Making a bootstrap see the offset charge of a Cooper-pair box with Josephson energy −cos φ + 0.5 cos 2φ

An island has H = 4(n − g)² + V in units of e²/2C, with V = −cos φ + 0.5 cos 2φ and offset charge g = 0.25. The phase has period 2π, and n = −i d/dφ counts Cooper pairs, with no cut-off. Bound the ground energy E₀.

Bounds, including those on the charging energy, ε and the shift, are rounded outwards (lower ones down, upper ones up). Gaps and percentages come from the printed numbers.

The charging energy is 4n² − 2n + 0.25. With u = exp(iφ), n − g has the same commutators as n, so squares alone can't prove more than the ground energy at g = 0. But charges are integers, which makes P = n(n − 1) nonnegative.

Subtracting
  1.6n(n − 1)
leaves the charging energy 2.4n² − 0.4n + 0.25, which is at least 0.2333 for all real n. Its offset can only raise the energy, so E₀ ≥ 0.2333 + min ε, where ε is the local energy of any exp F under 2.4n² + V. Take
  F = 0.31 cos φ − 0.05 cos 2φ
  ∂F = −0.31 sin φ + 0.1 sin 2φ
  ε = −0.12732 − 0.1816 cos φ + 0.13532 cos 2φ − 0.0744 cos 3φ + 0.012 cos 4φ
A sum of squares proves ε ≥ −0.26, so E₀ ≥ −0.0267. On the charge states −1, 0, 1, 2,
  H = [6.25, −0.5, 0.25, 0; −0.5, 0.25, −0.5, 0.25; 0.25, −0.5, 2.25, −0.5; 0, 0.25, −0.5, 12.25],
and the vector (0.07, 1, 0.22, −0.01) gives E₀ ≤ 0.1003.

Level L imposes ⟨O†O⟩ ≥ 0 on products of up to L of V's exponentials, or up to L − 1 and one charge, and ⟨O†PO⟩ ≥ 0 on products of up to L − 1. The duals are checked exactly. The gap is the distance to the best upper bound, relative to the shift E₀(g) − E₀(0) ≈ 0.217.

L | free moments | lower bound without P | with P | gap | seconds
1 | 8 | −0.17 | −0.02 | 0.54 | 0.02
2 | 20 | −0.11921 | 0.09761 | 0.0015 | 0.03
3 | 32 | −0.11913217 | 0.09794350 | 1.5×10⁻⁶ | 0.07

A trial state with |n| ≤ 30 gives E₀ ≤ 0.09794383. At g = 0, the last bound without P and a similar trial state put E₀(0) in [−0.11913217, −0.11913210], so the shift lies in [0.2170756, 0.2170760]. At level 2 the heaviest term with P is about 1.9 O†PO, with O ≈ 1 − 0.1u⁻¹, rounded to tenths and without any smaller terms.

kept at level 2 (selected cases) | lower bound | part of the full gain
no P | −0.1193 | 0%
only ⟨P⟩ ≥ 0 | 0.0515 | 78.7%
everything | 0.0976 | 100%

The last optimum without P has ⟨n⟩ = g and ⟨n(n − 1)⟩ = −0.16, which no integer charge allows.

As the offset varies:

g | E₀, from level 2 and a trial state
0.1 | [−0.08358, −0.08341]
0.2 | [0.02141, 0.02167]
0.3 | [0.18672, 0.18718]
0.4 | [0.38085, 0.38137]
0.5 | [0.490316, 0.490391]